Ising model on the simple cubic lattice, with J₁, J₂, J₃, J₄, J₅ and J₆

The infinite simple cubic lattice consists of the integer points (x, y, z), with metric R² = x² + y² + z². Each site has a spin σ = ±1, and H = Σ J σᵢσⱼ, counting each pair once, with couplings labelled by symmetry class.

class | R² | example | pairs per site
1 | 1 | (0,0,0) to (1,0,0) | 3
2 | 2 | (0,0,0) to (1,1,0) | 6
3 | 3 | (0,0,0) to (1,1,1) | 4
4 | 4 | (0,0,0) to (2,0,0) | 3
5 | 5 | (0,0,0) to (2,1,0) | 12
6 | 6 | (0,0,0) to (2,1,1) | 12

Bound the ground-state energy per site, E₀, for (J₁, J₂, J₃, J₄, J₅, J₆) = (3, −2, −1, 1, 1, 1), (−10, 2, −2, 1, 1, −1), (6, 3, 1, 4, 2, 1) and (3, 1, 1, 1, 1, 1).

With spatial averages C = ⟨σᵢσⱼ⟩, the energy per site is E = 3J₁C₁ + 6J₂C₂ + 4J₃C₃ + 3J₄C₄ + 12J₅C₅ + 12J₆C₆. An inequality that holds in every state of a small cluster can be averaged over all the cluster's symmetry images. That makes it a linear constraint on these moments in any configuration, periodic or not. Below, a, b, c, … are the values on a cluster's sites, in order, and brackets give the classes of their pairs. Each step adds a constraint that the last optimum violates, and minimizes E again. The steps were picked from a wider search, with the final certificate known.

For (3, −2, −1, 1, 1, 1), E = 9C₁ − 12C₂ − 4C₃ + 3C₄ + 12C₅ + 12C₆. Term by term, E ≥ −52 at the moments (C₁, C₂, C₃, C₄, C₅, C₆) = (−1, 1, 1, −1, −1, −1).
On the right triangle a (0,0,0), b (2,1,0), c (0,0,1) [ac in class 1; ab in 5; bc in 6], ⟨(a+b+c)²⟩ = 3 + 2C₁ + 2C₅ + 2C₆ ≥ 1, as the sum is odd, so L₁ = 1 + C₁ + C₅ + C₆ ≥ 0. It was −2 at the last optimum; now linear programming gives E ≥ −34 at (1, 1, 1, −1, −1, −1).
On the triangle a (1,0,0), b (2,1,0), c (0,0,1) [ab, ac in 2; bc in 6], (b+c−a)² ≥ 1 gives L₂ = 1 − 2C₂ + C₆ ≥ 0. It was −2; now E ≥ −28 at (−1, 1, 1, −1, −1, 1).
On (0,0,0), (2,0,0), (1,2,0) [ab in 4; ac, bc in 5], (a+b+c)² ≥ 1 gives L₃ = 1 + C₄ + 2C₅ ≥ 0. It was −2; now E ≥ −22 at (−1, 1, 1, 1, −1, 1).
On (0,0,0), (1,1,0), (0,0,1) [ac in 1; ab in 2; bc in 3], (a−b+c)² ≥ 1 gives L₄ = 1 + C₁ − C₂ − C₃ ≥ 0. It was −2; now E ≥ −19 at (0, 0, 1, −1, 0, −1).
On (1,2,0), (0,0,1), (2,1,2) [all pairs in class 6], (a+b+c)² ≥ 1 gives L₅ = 1 + 3C₆ ≥ 0. It was −2; now E ≥ −18 at (1/3, 1/3, 1, 1, −1, −1/3).
On (0,0,0), (1,2,0), (2,0,1) [ab, ac in 5; bc in 6], (a+b+c)² ≥ 1 gives L₆ = 1 + 2C₅ + C₆ ≥ 0. It was −4/3; now E ≥ −52/3 at (−1/3, 1/3, 1/3, −1/3, −1/3, −1/3).
On a (0,0,0), b (2,0,0), c (2,1,0), d (0,0,1), e (1,1,1) [ad, bc in 1; ce, de in 2; ae, be in 3; ab in 4; ac, bd in 5; cd in 6], ⟨(a+b+c+d−e)²⟩ = 5 + 4C₁ − 4C₂ − 4C₃ + 2C₄ + 4C₅ + 2C₆ ≥ 1, so L₇ = 2 + 2C₁ − 2C₂ − 2C₃ + C₄ + 2C₅ + C₆ ≥ 0. It was −4/3; now E ≥ −44/3 at (−1/3, 1/3, −1/3, −1/3, −1/3, −1/3).
On a (0,−1,0), b (1,0,0), c (0,1,0), d (1,0,1), e (2,0,1) [bd, de in 1; ab, bc, be in 2; ad, cd in 3; ac in 4; ae, ce in 6], ⟨(a−b+c+d+e)²⟩ = 5 − 6C₂ + 4C₃ + 2C₄ + 4C₆ ≥ 1, so L₈ = 2 − 3C₂ + 2C₃ + C₄ + 2C₆ ≥ 0. It was −2/3; now E ≥ −43/3 at (−1/3, 1/3, −1/6, 0, −1/3, −1/3).
On a (0,0,0), b (1,0,0), c (2,1,0), d (0,0,1), e (2,1,1) [ab, ad, ce in 1; bc, bd in 2; be in 3; ac, de in 5; ae, cd in 6], ⟨(a−b+c+d+e)²⟩ = 5 + 2C₁ − 4C₂ − 2C₃ + 4C₅ + 4C₆ ≥ 1, so L₉ = 2 + C₁ − 2C₂ − C₃ + 2C₅ + 2C₆ ≥ 0. It was −1/6; now E ≥ −14 at (−1, 1, −1, 1, −1, 1).
The certificate is E + 14 = 3L₁ + (1/2)L₂ + (1/2)L₆ + 2L₇ + L₈ + 2L₉, in which no term is negative. From above, a search of periodic cells suggests σ = −1 only where x + y + z ≡ 0 mod 2 (2-site cell, rock-salt order). Per cell 6 of 6, 0 of 12, 8 of 8, 0 of 6, 24 of 24 and 0 of 24 pairs are antiparallel, which matches the optimum, so E₀ = −14.
Relative to the ordering energy (a uniformly random configuration’s energy minus this one’s), 14, the gap went 271%, 143%, 100%, 57%, 36%, 29%, 24%, 4.8%, 2.4%, 0, and dropping one constraint reopens it to 13% (L₁), 16% (L₇), 4.8% (L₈) or 2.4% (L₉). Dropping just L₂ or L₆ costs nothing. The simpler choice of σ = +1 everywhere has moments (1, 1, 1, 1, 1, 1), so the certificate's nonzero terms are L₁ = 4, L₆ = 4, L₇ = 4, L₈ = 4 and L₉ = 4, and it lies 3·4 + (1/2)·4 + 2·4 + 4 + 2·4 = 34 above the lower bound.

For (−10, 2, −2, 1, 1, −1), E = −30C₁ + 12C₂ − 8C₃ + 3C₄ + 12C₅ − 12C₆. With L₁ to L₉, E ≥ −71 at (1, −1, 1, 1, −1, 1).
On (0,0,0), (1,0,0), (0,1,0) [ab, ac in 1; bc in 2], (b+c−a)² ≥ 1 gives L₁₀ = 1 − 2C₁ + C₂ ≥ 0. It was −2; now E ≥ −47 at (1, 1, 1, 1, −1, 1).
On the sites of L₁, (a+b−c)² ≥ 1 gives L₁₁ = 1 − C₁ + C₅ − C₆ ≥ 0. It was −2; now E ≥ −35 at (0, −1, 1, −1, 0, 1).
On (0,0,0), (1,2,0), (2,1,1) [bc in 3; ab in 5; ac in 6], (a+b−c)² ≥ 1 gives L₁₂ = 1 − C₃ + C₅ − C₆ ≥ 0. It was −1; now E ≥ −29 at (1, 1, 1, −1, 1, 1).
On (0,0,0), (1,0,0), (2,0,0) [ab, bc in 1; ac in 4], (a−b+c)² ≥ 1 gives L₁₃ = 1 − 2C₁ + C₄ ≥ 0. It was −2; now E ≥ −27 at (0, −1, 0, −1, 0, 1).
On (2,1,0), (1,2,0), (0,0,1) [ab in 2; ac, bc in 6], (a+b−c)² ≥ 1 gives L₁₄ = 1 + C₂ − 2C₆ ≥ 0. It was −2; now E ≥ −77/3 at (1/3, −1/3, 1/3, −1/3, −1/3, 1/3).
On a (0,−1,0), b (0,0,0), c (2,0,0), d (0,1,0), e (2,0,1) [ab, bd, ce in 1; ad, bc in 4; ac, be, cd in 5; ae, de in 6], ⟨(a−b+c+d−e)²⟩ = 5 − 6C₁ + 6C₅ − 4C₆ ≥ 1, so L₁₅ = 2 − 3C₁ + 3C₅ − 2C₆ ≥ 0. It was −2/3; now E ≥ −25 at (1/4, −1/2, 1/2, −1/2, −1/4, 1/4).
On a (1,0,−1), b (0,−1,0), c (2,0,0), d (0,1,0), e (1,0,1) [ac, ce in 2; ab, ad, be, de in 3; ae, bd in 4; bc, cd in 5], ⟨(a−b+c−d+e)²⟩ = 5 + 4C₂ − 8C₃ + 4C₄ − 4C₅ ≥ 1, so L₁₆ = 1 + C₂ − 2C₃ + C₄ − C₅ ≥ 0. It was −3/4; now E ≥ −23 at (1, 1, 1, 1, 1, 1).
The certificate is E + 23 = 8L₁₀ + (4/3)L₁₂ + (2/3)L₁₄ + (14/3)L₁₅ + (10/3)L₁₆ + (1/3)(1 − C₄). Take σ = +1 everywhere. Per cell 0 of 3, 0 of 6, 0 of 4, 0 of 3, 0 of 12 and 0 of 12 pairs are antiparallel, which matches the optimum, so E₀ = −23.
Relative to the ordering energy, 23, the gap went 209%, 104%, 52%, 26%, 17%, 12%, 8.7%, 0, and dropping one constraint reopens it to 64% (L₁₀), 2.7% (L₁₂), 4.3% (L₁₄), 12% (L₁₅) or 8.7% (L₁₆). As C₃ = 1 + (1/2)L₁₀ + (1/3)L₁₂ + (1/6)L₁₄ − (1/3)L₁₅ − (2/3)L₁₆ − (2/3)(1 − C₄), and C₃ ≤ 1 always, any configuration within ε of E₀ has 1 − 2ε ≤ C₃ ≤ 1.

For (6, 3, 1, 4, 2, 1), E = 18C₁ + 18C₂ + 4C₃ + 12C₄ + 24C₅ + 12C₆. With L₁ to L₁₆, E ≥ −52 at (−1, −1, −1, −1, 0, 0).
On the sites of L₁₀, (a+b+c)² ≥ 1 gives L₁₇ = 1 + 2C₁ + C₂ ≥ 0. It was −2; now E ≥ −38 at (0, −1, −1, −1, 0, −1/3).
On (1,0,0), (0,1,0), (0,0,1) [all pairs in class 2], (a+b+c)² ≥ 1 gives L₁₈ = 1 + 3C₂ ≥ 0. It was −2; now E ≥ −32 at (−1/3, −1/3, −1, −1/3, −1/3, −1/3).
On the sites of L₄, (a+b+c)² ≥ 1 gives L₁₉ = 1 + C₁ + C₂ + C₃ ≥ 0. It was −2/3; now E ≥ −88/3 at (−1/3, −1/3, −1/3, −1, 0, −1/3).
On (0,0,0), (2,0,0), (1,1,0) [ac, bc in 2; ab in 4], (a+b+c)² ≥ 1 gives L₂₀ = 1 + 2C₂ + C₄ ≥ 0. It was −2/3, but (−1/3, −1/3, −1/3, −1/3, −1/3, −1/3) still reaches −88/3.
On a (0,0,0), b (2,0,0), c (0,1,0), d (2,1,0), e (1,2,0) [ac, bd in 1; ce, de in 2; ab, cd in 4; ad, ae, bc, be in 5], ⟨(a+b+c+d+e)²⟩ = 5 + 4C₁ + 4C₂ + 4C₄ + 8C₅ ≥ 1, so L₂₁ = 1 + C₁ + C₂ + C₄ + 2C₅ ≥ 0. It was −2/3; now E ≥ −64/3 at (−1/3, −1/3, −1/3, −1/3, 0, −1/3).
On a (0,0,0), b (2,0,0), c (0,1,0), d (2,1,0), e (1,2,0), f (0,0,1), g (2,0,1), k (0,1,1), l (2,1,1), add these lines, whose means follow the arrows:
  ac + af + bd + bg + ck + dl + fk + gl → 8C₁
  ak + bl + ce + cf + de + dg → 6C₂
  ek + el → 2C₃
  ab + cd + fg + kl → 4C₄
  ad + ae + ag + bc + be + bf + cl + dk + fl + gk → 10C₅
  al + bk + cg + df + ef + eg → 6C₆
Over 2⁹ states the least sum is −4, so L₂₂ = 2 + 4C₁ + 3C₂ + C₃ + 2C₄ + 5C₅ + 3C₆ ≥ 0. It was −7/3; now E ≥ −12 at (−1/2, 0, −1/2, −1, 1/4, 5/12).
The certificate is E + 12 = 2L₂₀ + 2L₂₁ + 4L₂₂. Take σ = −1 only where x + y − z ≡ 0, 1 mod 4 (4-site cell). Per cell 6 of 12, 12 of 24, 8 of 16, 12 of 12, 24 of 48 and 24 of 48 pairs are antiparallel, and the moments are (0, 0, 0, −1, 0, 0), so E₀ = −12.
Relative to the ordering energy, 12, the gap went 333%, 217%, 167%, 144%, 144%, 78%, 0, and dropping one constraint reopens it to 11% (L₂₀), 6.3% (L₂₁) or 78% (L₂₂). The simpler choice of σ = −1 only where y + z ≡ 0 mod 2 (2-site cell) has moments (−1/3, −1/3, 1, 1, −1/3, −1/3), so the certificate's nonzero terms are L₂₀ = 4/3 and L₂₁ = 2/3, and it lies 2·(4/3) + 2·(2/3) = 4 above the lower bound.

For (3, 1, 1, 1, 1, 1), E = 9C₁ + 6C₂ + 4C₃ + 3C₄ + 12C₅ + 12C₆. With L₁ to L₂₂, E ≥ −322/33 at (−7/33, 5/33, −31/33, 1, −1/3, −1/3).
On a (0,0,0), b (2,0,0), c (0,1,0), d (2,1,0), e (1,2,0), f (0,0,1), g (2,0,1), k (0,1,1), l (2,1,1), m (1,2,1), add:
  12em + 8(af + bg) + 4(ac + bd + fk + gl) + 2(ck + dl) → 48C₁
  5(ce + de + km + lm) + 4(ak + bl + cf + dg) → 36C₂
  5(cm + dm + ek + el) → 20C₃
  8(ab + fg) + 2(cd + kl) → 20C₄
  10(ae + be + fm + gm) + 8(ag + bf) + 4(ad + bc + fl + gk) + 2(cl + dk) → 76C₅
  10(am + bm + ef + eg) + 4(al + bk + cg + df) → 56C₆
Over 2¹⁰ states the least sum is −32, so L₂₃ = 8 + 12C₁ + 9C₂ + 5C₃ + 5C₄ + 19C₅ + 14C₆ ≥ 0. It was −128/33; now E ≥ −23/3 at (−2/3, 1/3, −2/3, 1, 0, −1/3).
On (0,0,0), (1,0,0), (2,1,1) [ab in 1; bc in 3; ac in 6], (a+b+c)² ≥ 1 gives L₂₄ = 1 + C₁ + C₃ + C₆ ≥ 0. It was −2/3; now E ≥ −406/57 at (−1/3, −1/3, −1/3, 1, 1/57, −1/3).
On a (0,0,0), b (2,0,0), c (0,1,0), d (1,1,0), e (0,0,1) [ac, ae, cd in 1; ad, bd, ce in 2; de in 3; ab in 4; bc, be in 5], ⟨(a−b+c+d+e)²⟩ = 5 + 6C₁ + 2C₂ + 2C₃ − 2C₄ − 4C₅ ≥ 1, so L₂₅ = 2 + 3C₁ + C₂ + C₃ − C₄ − 2C₅ ≥ 0. It was −40/57; now E ≥ −253/36 at (−17/36, 2/9, −7/36, 1, −7/36, −1/3).
On (0,0,0), (2,0,0), (0,1,1) [ac in 2; ab in 4; bc in 6], (b+c−a)² ≥ 1 gives L₂₆ = 1 − C₂ − C₄ + C₆ ≥ 0. It was −5/9; now E ≥ −7 at (−2/3, 1/3, 0, 1/3, 0, −1/3).
The certificate is E + 7 = (3/4)L₅ + (1/20)L₁₇ + (13/20)L₂₃ + (23/40)L₂₄ + (7/40)L₂₅ + (3/40)L₂₆. Take σ = −1 only where 2x + 2y + z ≡ 0, 1 mod 4 (4-site cell). Per cell 10 of 12, 8 of 24, 8 of 16, 4 of 12, 24 of 48 and 32 of 48 pairs are antiparallel, which matches the optimum, so E₀ = −7.
Relative to the ordering energy, 7, the gap went 39%, 9.5%, 1.8%, 0.40%, 0, and dropping one constraint reopens it to 21% (L₅), 30% (L₂₃), 2.8% (L₂₄), 1.8% (L₂₅) or 0.40% (L₂₆). Dropping just L₁₇ costs nothing. As C₄ = 1/3 + (1/6)L₅ + (13/10)L₁₇ − (1/10)L₂₃ + (29/20)L₂₄ − (19/20)L₂₅ − (11/20)L₂₆, any configuration within ε of E₀ has 1/3 − (22/3)ε ≤ C₄ ≤ 1/3 + 26ε.

The searches whose results were kept took 3 s.